Replacing the long-range repulsion in a C₁₂H₁₂ non-Kekulé diradical with one square by a short-range lower bound

The molecule is C₁₂H₁₂, with the SMILES [CH2]C(=C)C([CH2])=C1C(=C)C=C1C=C. Its 12 carbons, numbered in that order, have one π orbital each, and the 12 bonds are 1–2–3, 4–5, 6–7–8, 9–10–11–12, 2–4, 4–6, 6–10 and 7–9. The Hamiltonian is H = −t Σ hᵢⱼ + U Σ nᵢ↑nᵢ↓ + Σ Vᵢⱼ(nᵢ − 1)(nⱼ − 1), where hᵢⱼ = Σσ (c†ᵢσ cⱼσ + h.c.) hops along a bond. Here t = 2.4 eV and U = 11.13 eV. The geometry is idealized as flat, with bonds of 1.4 Å, regular rings, radial bonds from the rings and 120° angles in the chains; 1–2–4–5, 2–4–6–10 and 6–10–11–12 are trans. The last sum has each pair of atoms once. At r Å apart, Vᵢⱼ is the Mataga–Nishimoto form U/(1 + Ur/14.4) rounded to 0.01 eV, which at the shortest distances gives 5.35 eV at 1.40 Å, 4.40 eV at 1.98 Å and 3.91 eV at 2.39 Å.

E₀ is the lowest energy of this finite Pariser–Parr–Pople model with 12 π electrons. How much of the repulsion can a short-range model keep, while staying below it as an operator?

Bounds are rounded outwards (lower ones down, upper ones up), and the uniform repulsion W is rounded down. Errors come from the printed numbers.

Up to one-body terms the repulsion is ½Σᵢⱼ Vᵢⱼnᵢnⱼ, with Vᵢᵢ = U. Some of its rows are:
atom 1: 11.13, 5.35, 3.87, 3.87, 2.88, 3.52, 3.53, 3.91, 2.64, 2.64, 2.16, 1.83
atom 2: 5.35, 11.13, 5.35, 5.35, 3.87, 3.87, 3.28, 3.13, 2.59, 2.83, 2.38, 1.95
atom 3: 3.87, 5.35, 11.13, 3.87, 3.52, 2.88, 2.49, 2.43, 2.09, 2.29, 2.04, 1.71
atom 4: 3.87, 5.35, 3.87, 11.13, 5.35, 5.35, 3.71, 3.08, 3.08, 3.71, 3.08, 2.38
atom 5: 2.88, 3.87, 3.52, 5.35, 11.13, 3.87, 2.83, 2.38, 2.59, 3.28, 3.13, 2.40
atom 6: 3.52, 3.87, 2.88, 5.35, 3.87, 11.13, 5.35, 3.71, 4.40, 5.35, 3.71, 2.83

Put xᵢ = nᵢ − 1, so that Σxᵢ = 0; all eigenvalues below are on such neutral vectors. If V − W is positive semidefinite on them, dropping ½x·(V − W)x can only lower the energy. This is Onsager's argument, and it leaves the repulsion W and a one-body potential. The simpler model's ground state, tried in the full H, also gives an upper bound. A uniform on-site W can be as large as V's least eigenvalue, 4.447 eV, whose charge pattern is (0.12, −0.29, 0.09, 0.43, −0.13, −0.52, 0.38, −0.14, −0.26, 0.40, −0.17, 0.07). With W = 4.44 eV, the dropped term's mean in H's numerical ground state is spread over V's eigenvectors as follows.

eigenvalue v | ⟨x²⟩ along it | ½(v − 4.44)⟨x²⟩
4.447 | 0.5091 | 0.002
4.772 | 0.4799 | 0.080
5.129 | 0.4516 | 0.156
5.459 | 0.4160 | 0.212
6.134 | 0.3922 | 0.332
6.329 | 0.2495 | 0.236
7.179 | 0.2238 | 0.306
7.690 | 0.1685 | 0.274
9.635 | 0.1109 | 0.288
11.976 | 0.0845 | 0.318
15.578 | 0.0397 | 0.221

A small semidefinite program then chooses, for each of three ranges, a W that is positive semidefinite on neutral vectors and makes that mean nearly least, and V − W ⪰ 0 is checked exactly after rounding. The longest-ranged W is not shown. The table has each entry where some W isn't 0.

atom or pair | V | W on-site | W up to one bond
1 | 11.13 | 5.49 | 5.98
2 | 11.13 | 3.97 | 6.17
3 | 11.13 | 6.08 | 6.76
4 | 11.13 | 3.65 | 6.31
5 | 11.13 | 6.52 | 6.79
6 | 11.13 | 4.81 | 5.36
7 | 11.13 | 3.34 | 6.08
8 | 11.13 | 6.36 | 6.42
9 | 11.13 | 5.66 | 6.21
10 | 11.13 | 3.59 | 5.53
11 | 11.13 | 5.00 | 6.74
12 | 11.13 | 5.70 | 7.83
1–2 | 5.35 | 0 | 0.85
2–3 | 5.35 | 0 | 0.90
2–4 | 5.35 | 0 | 0.83
4–5 | 5.35 | 0 | 1.08
4–6 | 5.35 | 0 | 0.68
6–7 | 5.35 | 0 | 0.47
6–10 | 5.35 | 0 | 0.40
7–8 | 5.35 | 0 | 1.01
7–9 | 5.35 | 0 | 0.75
9–10 | 5.35 | 0 | 0.53
10–11 | 5.35 | 0 | 0.75
11–12 | 5.35 | 0 | 1.64

Each interacting model's energy is certified by Barta's inequality in Lieb's cone of spin-reflection-positive states, in about 5.1 s. The best determinant found, which breaks spin symmetry with |n↑ − n↓| up to 0.78, gives −18.185 eV, which is 2.026 eV above the last row's upper bound. Errors are measured from that bound, as shares of this correlation energy.

W | largest eigenvalue of V − W | dropped term's mean in H's state | Σ⟨nᵢ↑nᵢ↓⟩ in the simpler model | E₀ ≥ | E₀ ≤ | lower bound's error
none (Hartree) | 15.58 | 9.364 | degenerate | −33.287 | – | 645%
uniform on-site | 11.14 | 2.425 | 1.88 | −22.978 | −19.798 | 137%
on-site | 10.69 | 1.859 | 1.77 | −22.295 | −19.945 | 103%
up to one bond | 7.65 | 0.800 | 1.66 | −21.070 | −20.144 | 42%
up to two bonds | 4.71 | 0.501 | 1.63 | −20.739 | −20.182 | 26%
all of V | 0.00 | 0.000 | 1.56 | −20.212 | −20.211 | –

Cutting V off in the fluctuations x, while keeping the one-body potential, isn't safe. Taking U alone or U and the bonds' Vᵢⱼ as W leaves least eigenvalues of −6.68 and −8.38 eV in V − W, and gives energies of about −14.016 and −20.224 eV, the first of which is above E₀.